Frustrating spins 1/2 on a polyhedron of 14 triangles and 1 quadrilateral

All 10 sites have spin s = 1/2. H = Σ J Sᵢ·Sⱼ over 23 bonds:
J = 1 on 1–9, 2–5, 2–9, 3–5, 4–5, 4–9, 5–7, 5–10, 6–7, 6–10, 7–8, 7–9, 8–10, 9–10
J = x on 1–2, 1–4, 2–3, 2–7, 3–4, 4–10, 5–6, 7–10, 8–9
As x rises from 0, bound the first point x* at which the ground state's total spin changes.

Bounds are rounded outwards (lower ones down, upper ones up), and the intercepts and slopes of the states' lines are rounded up. Percentages come from the printed bounds.

Write H = A + xB. For x ≤ 0, Lieb–Mattis applies to the sublattices {1,2,3,4,7,10} and {5,6,8,9}, of spins 6×1/2 = 3 and 4×1/2 = 2, so S = 1. Let E be the lowest energy with S = 1, and F that of the other 5 sectors. Certified diagonalization (<0.1 s) gives, at x = 0:
S | multiplets | energy ≥ | slope ⟨B⟩ ≤
0 | 42 | −4.732 | 1.072
1 | 90 | −5.060 | 2.021
2 | 75 | −4.416 | 1.809
3 | 35 | −2.901 | 1.802
4 | 9 | −0.201 | 2.040
The one sector left out has energy ≥ 3.499.

Split B into solvable pieces, with S(…) summing spins:
  S₂·S(1,3,7) ≥ −(1/2)×(3/2 + 1) = −1.25; likewise S₄·S(1,3,10)
  S₅·S₆ ≥ −(1/2)×(1/2 + 1) = −0.75; likewise S₈·S₉
  S₇·S₁₀ ≥ −(1/2)×(1/2 + 1) = −0.75
So B ≥ −2×1.25 − 2×0.75 − 0.75 = −4.75. By Weyl, F ≥ −4.732 − 4.75x while E's state at x = 0 gives E ≤ −5.059 + 2.021x, so x* ≥ 0.327/6.771 ≥ 0.0482.

E and F are concave, so they lie above their chords and below their states' lines ⟨A⟩ + x⟨B⟩. The spin holds while one of E's lines is under F's chords, and has changed once one of F's lines is under E's chords. A coarse scan first finds the spin changed at x = 0.5, so start there.
x = 0.5: E ≥ −4.206 with line −4.168 − 0.073x, and F ≥ −4.362 (S = 0) with line −4.191 − 0.34x.
  −5.059 + 2.021x minus F's chord is −0.327 at 0 and 0.3135 at 0.5, so x* ≥ 0.5×0.327/0.6405 ≥ 0.25.
  −4.191 − 0.34x minus E's chord is 0.869 at 0 and −0.155 at 0.5, so x* ≤ 0.5×0.869/1.024 ≤ 0.43.
x = 0.3: E ≥ −4.475 with line −5.026 + 1.841x, and F ≥ −4.43 (S = 0) with line −4.703 + 0.914x.
  [0, 0.3] is safe: at worst, at 0.3, −4.473 < −4.430.
  −5.026 + 1.841x minus F's chord is −0.0437 at 0.3 and 0.2565 at 0.5, so x* ≥ 0.3 + 0.2×0.0437/0.3002 ≥ 0.329.
  −4.703 + 0.914x minus E's chord is 0.0462 at 0.3 and −0.04 at 0.5, so x* ≤ 0.3 + 0.2×0.0462/0.0862 ≤ 0.408.
x = 0.35: E ≥ −4.385 with line −5.003 + 1.768x, and F ≥ −4.385 (S = 0) with line −4.687 + 0.864x.
  −5.003 + 1.768x minus F's chord is −0.0426 at 0.3 and 0.0008 at 0.35, so x* ≥ 0.3 + 0.05×0.0426/0.0434 ≥ 0.3490.
  −4.687 + 0.864x minus E's chord is 0.0004 at 0.35 and −0.049 at 0.5, so x* ≤ 0.35 + 0.15×0.0004/0.0494 ≤ 0.3513.
x = 0.3495: E ≥ −4.3854 with line −5.0035 + 1.7688x, and F ≥ −4.3854 (S = 0) with line −4.6874 + 0.8643x.
  −5.0035 + 1.7688x minus F's chord is −0.04286 at 0.3 and 0.0000956 at 0.3495, so x* ≥ 0.3 + 0.0495×0.04286/0.0429556 ≥ 0.3493.
  −4.6874 + 0.8643x minus E's chord is 0.000105 at 0.35 and −0.04925 at 0.5, so x* ≤ 0.35 + 0.15×0.000105/0.049355 ≤ 0.3504.

So 0.3493 ≤ x* ≤ 0.3504. The width is 0.31% of the lower end, and Weyl's bound reached 14% of that end. To first order in x, S = 0 would cross at (−4.732 + 5.06)/(2.021 − 1.072) ≈ 0.346. Classical spins start to cant near 0.309. Further diagonalization finds a ground state with S = 0 at x = 0.352, 0.5, 1, 1.5, 2, 3, 5 and 10.